An exciton in a polarizable monolayer in a magnetic field

The Rytova–Keldysh attraction with screening length r₀ = 1 is v = ∫₀^∞ e^(−t) dt/√(r² + t²). In excitonic units the relative motion in the continuum plane has H = −½∇² + V, with V = −v + 0.0002r² for equal masses and zero pseudomomentum in a field B = 0.04. Enclose E, the lowest level with angular momentum m = 0.

Bounds are rounded outwards (lower ones down, upper ones up), and coefficients so as to lower each tangent and raise the parabola. Gaps and percentages come from the printed numbers.

Near 0, v ≈ ln(1.123/r) + r, and far out v ≈ 1/r − 1/r³. Since V ≥ −1/r, the Coulomb level with no nodes, n = 1/2, gives E ≥ −1²/(2·0.5²) = −2. V is convex in 1/r, so it lies above its tangent at r = 0.61, −0.396 − 0.3994/r. Hence E ≥ −0.396 − 0.3994²/(2·0.5²) ≥ −0.716. V is concave in r², so it lies below the parabola −0.775 + 0.09758r² that touches at r = 1.5. Its frequency is ω = √0.19516, so E ≤ −0.775 + ω ≤ −0.333.

The positive function ψ = (r + 0.51)^(0.4437) exp(−1.02r) has
  Hψ/ψ = V − 0.5202 + 0.075/r + 0.887574/(r + 0.51) + 0.123415155/(r + 0.51)².
Interval arithmetic shows that this exceeds −0.56 everywhere, so by Barta's theorem E does too.
Some values, each from the unrounded v:
r | r·v | V | tangent | parabola | Hψ/ψ
0.04 | 0.135 | −3.37 | −10.4 | −0.775 | 0.00349
0.1 | 0.251 | −2.51 | −4.39 | −0.774 | −0.493
0.3 | 0.470 | −1.57 | −1.73 | −0.766 | −0.551
0.6 | 0.637 | −1.06 | −1.06 | −0.740 | −0.556
0.9 | 0.731 | −0.813 | −0.840 | −0.696 | −0.558
1 | 0.755 | −0.754 | −0.795 | −0.677 | −0.558
2 | 0.881 | −0.440 | −0.596 | −0.385 | −0.549
3 | 0.930 | −0.308 | −0.529 | 0.103 | −0.541
6 | 0.977 | −0.156 | −0.463 | 2.74 | −0.524

Temple's E ≥ ⟨H⟩ − variance/(ρ − ⟨H⟩) needs a floor ρ under all but one level of m = 0. The tangent at r = 2.7, with n = 3/2, gives −0.0366 − 0.8169²/(2·1.5²) ≥ −0.1849. That is used as ρ. The trial φ = (1 + 1.3r)exp(−1.3r) has Hφ = (1.69 − 1.0985r)exp(−1.3r) + Vφ, so ⟨H⟩ ≈ 0.28167 − 0.82911 + 0.00039 = −0.54705, the first term being kinetic, with variance 0.01303. Subtracting 0.01303/0.3622 gives E ≥ −0.584.

Lehmann's and Ritz's bounds from (1 + αr)exp(−αr), with a geometric sequence of α chosen afresh in each row. The moments (uncertified) are Ritz's, and the variance is that of the mixture with the highest Temple bound. Gaps are relative to the last ⟨v⟩.
functions | first α | ratio | ⟨r⟩ | ⟨v⟩ | variance | lower | upper | gap/⟨v⟩ | seconds, given the α
1 | 1.3 | – | 1.20 | 0.829 | 0.013 | −0.584 | −0.547 | 0.045 | 0.05
2 | 1.2 | 3 | 1.25 | 0.814 | 0.0015 | −0.5531 | −0.5490 | 0.0050 | 0.2
3 | 1.2 | 3 | 1.25 | 0.814 | 5.0e-4 | −0.5504 | −0.5490 | 0.0017 | 0.03
5 | 0.4 | 3 | 1.26 | 0.813 | 3.0e-4 | −0.54962 | −0.54902 | 7.4e-4 | 0.05
8 | 0.6 | 2 | 1.26 | 0.815 | 9.4e-6 | −0.549108 | −0.549086 | 2.7e-5 | 0.07
12 | 0.3 | 2 | 1.26 | 0.814 | 1.9e-6 | −0.5490951 | −0.5490907 | 5.4e-6 | 0.1
17 | 0.5 | 1.5 | 1.26 | 0.814 | 1.3e-7 | −0.54909329 | −0.54909293 | 4.4e-7 | 0.1

So −0.54909329 ≤ E ≤ −0.54909293. Half of the variance comes from r < 0.074 with one function, and from r < 2.7e-4 with 17. Relative to ⟨v⟩, the earlier lower bounds fall short of the best upper one by 178% (Coulomb), 21% (tangent) and 1.3% (Barta).

Some low levels:
m, level | tangent | parabola | lower | upper
0, 1 | −0.716 | −0.333 | −0.54910 | −0.54909
1, 1 | −0.1849 | −0.1112 | −0.16959 | −0.16957
0, 2 | −0.1849 | −0.0401 | −0.12629 | −0.12622
2, 1 | −0.069 | −0.0401 | −0.06257 | −0.06256
1, 2 | −0.069 | 0.0002 | −0.04934 | −0.04932
0, 3 | −0.069 | 0.0313 | −0.02984 | −0.02972
So 2p lies at least 0.0432 below 2s.